Bounds on the spin states of two spin-1 ions joined by two ligands at 95°

The cluster has eight orbitals and 12 electrons, with model parameters in eV:
- ions A and B: orbitals d₁ and d₂ at ε = −1.8; U = 4, J = 0.6
- ligands L and M: orbitals x and y at ε = −8; U = 4, J = 0.8
Each atom has Σ εᵢnᵢ + U Σ nᵢ↑nᵢ↓, plus Kanamori's (U − 5J/2)nᵢnⱼ − 2J Sᵢ·Sⱼ + J(c†ᵢ↑c†ᵢ↓cⱼ↓cⱼ↑ + h.c.) for each pair of its orbitals. The hopping −t Σσ (c†ᵢσ cⱼσ + h.c.) has t = 1.11 for A(d₁)–L(x) and A(d₁)–M(x); t = −1.11 for B(d₁)–L(x) and B(d₁)–M(x); t = 1.01 for A(d₁)–L(y), B(d₁)–L(y), A(d₁)–M(y) and B(d₁)–M(y).

E(S) is this finite model's lowest energy with total spin S, measured from −34.8 eV, the rounded minimum without hopping. Which spin is lowest, and how much of the Hilbert space does a proof need?

Bounds are rounded outwards (lower ones down, upper ones up, after a tiny safety margin that can shift even round values). Differences and percentages come from the printed numbers.

Write n(s) for an atom with n electrons and spin s. The atomic multiplets used below are
- A and B: 1(1/2) at −1.8; 2(1) at −1.4; 2(0) at −0.2; 3(1/2) at 3.6
- L and M: 2(1) at −14.4; 2(0) at −12.8 and −11.2; 3(1/2) at −16; 4(0) at −16

Sort the states of spin S into classes by the multiplet on each atom, merging classes that differ by a symmetry of the bond pattern. If a state's parts have lengths xₖ, then ⟨H⟩ ≥ Σ fₖxₖ² − 2Σ τₖₗxₖxₗ, where fₖ is class k's atomic energy and τₖₗ, for l < k, is the norm of the hopping between two classes. So this comparison matrix's lowest eigenvalue bounds E(S) from below. H also conserves the parity of the electron count in each of {A(d₁), L(x), L(y), M(x), M(y), B(d₁)}, A(d₂) and B(d₂), so each parity sector can have its own matrix, and E(S) is at least the least of their bounds. Numerically a lowest state lies in (even, odd, odd) for S = 0, 1 and 2. There the matrix has nine classes for S = 0, nine classes for S = 1 and four classes for S = 2.

class | A L M B | f | τ to earlier rows, S = 0 | τ to earlier rows, S = 1 | τ to earlier rows, S = 2 | x² at the bound, S = 2 | true weight
1 | 2(1) 4(0) 4(0) 2(1) | 0 | – | – | – | 0.778 | 0.780
2 | 2(1) 4(0) 4(0) 2(0) | 1.2 | no such state | – | no such state | – | –
3 | 2(0) 4(0) 4(0) 2(0) | 2.4 | – | no such state | no such state | – | –
4 | 3(1/2) 4(0) 4(0) 1(1/2) | 4.6 | – | – | no such state | – | –
5 | 3(1/2) 4(0) 3(1/2) 2(1) | 5 | 3.00 to 1, 2.60 to 4 | 3.00 to 1, 2.12 to 2, 2.60 to 4 | 3.00 to 1 | 0.209 | 0.208
6 | 3(1/2) 4(0) 3(1/2) 2(0) | 6.2 | 3.00 to 3, 1.50 to 4 | 2.12 to 2, 1.50 to 4 | no such state | – | –
7 | 3(1/2) 3(1/2) 3(1/2) 3(1/2) | 10 | 2.14 to 5, 2.14 to 6 | 2.18 to 5, 1.84 to 6 | 2.22 to 5 | 0.008 | 0.007
8 | 3(1/2) 4(0) 2(1) 3(1/2) | 11.6 | 1.06 to 5, 1.84 to 6 | 1.84 to 5, 1.50 to 6 | 2.12 to 5 | 0.005 | 0.005
9 | 3(1/2) 4(0) 2(0) 3(1/2) | 13.2 | 1.84 to 5, 1.06 to 6 | 1.84 to 5, 1.06 to 6 | no such state | – | –
10 | 3(1/2) 4(0) 2(0) 3(1/2) | 14.8 | 1.84 to 5, 1.06 to 6 | 1.84 to 5, 1.06 to 6 | no such state | – | –

With their entries unrounded, the matrices' lowest eigenvalues are at least −1.94137, −2.57662 and −1.55654. Next, keep all states below a cut in f. Alone they give an upper bound. Keeping their coupling to the rest, whose own block is replaced by floors from its comparison matrix, gives a lower bound. For S = 2 the cuts keep 1, 1, 17, 17 and 53 of 70 states. The last row is a verified diagonalization, and the others took 1.1 s in all.

method | E(0) | E(1) | E(2)
classes by charge alone | ≥ −3.48543 | ≥ −2.86894 | ≥ −1.67851
classes by multiplet | ≥ −2.53807 | ≥ −3.47176 | ≥ −1.67851
classes by multiplet and parity | ≥ −1.94137 | ≥ −2.57662 | ≥ −1.55654
cut at 1 eV | [−1.942, 0.001] | [−2.577, 0.001] | [−1.557, 0.001]
cut at 3 eV | [−1.942, 0.001] | [−2.577, 0.001] | [−1.557, 0.001]
cut at 6 eV | [−1.588, −1.408] | [−1.596, −1.407] | [−1.548, −1.406]
cut at 10 eV | [−1.548, −1.408] | [−1.548, −1.407] | [−1.548, −1.406]
cut at 16 eV | [−1.54703, −1.54702] | [−1.54725, −1.54724] | [−1.54770, −1.54769]
all states | [−1.547026, −1.547025] | [−1.547248, −1.547247] | [−1.547693, −1.547692]

For S = 2 the multiplet bound in the sector shown misses the last row's upper end by 0.008848 eV, or 0.57% of |E(2)|, which measures the gain from hopping. Making the true state's couplings between classes all negative changes nothing, so the slack comes from its parts not attaining the norms and floors. Finer classes needn't help: for S = 1, splitting the charge classes by multiplet lowers the bound. The ground state is a quintet, and the triplet is 0.444 to 0.446 meV higher. Given its upper bound, the rows down to the cut at 16 eV already exclude the other spins shown. Comparing the bounds by multiplet and parity with each other would wrongly favour S = 1. Successive intervals from S = 0 are in the ratio 1 : 2.00, where a Heisenberg coupling gives 1 : 2 and pure double exchange gives equal ones.

With every hopping scaled, the bound by multiplet and parity and a numerical eigenvector give these brackets.

factor | E(0) | E(1) | E(2) | width/|E(2)|
0.25 | [−0.1136, −0.1112] | [−0.1193, −0.1112] | [−0.11135, −0.11127] | 0.072%
0.5 | [−0.465, −0.430] | [−0.551, −0.430] | [−0.43148, −0.43057] | 0.21%
1.5 | [−4.735, −3.640] | [−5.946, −3.383] | [−3.093, −3.066] | 0.88%
2 | [−8.722, −7.127] | [−9.995, −6.011] | [−4.852, −4.802] | 1.0%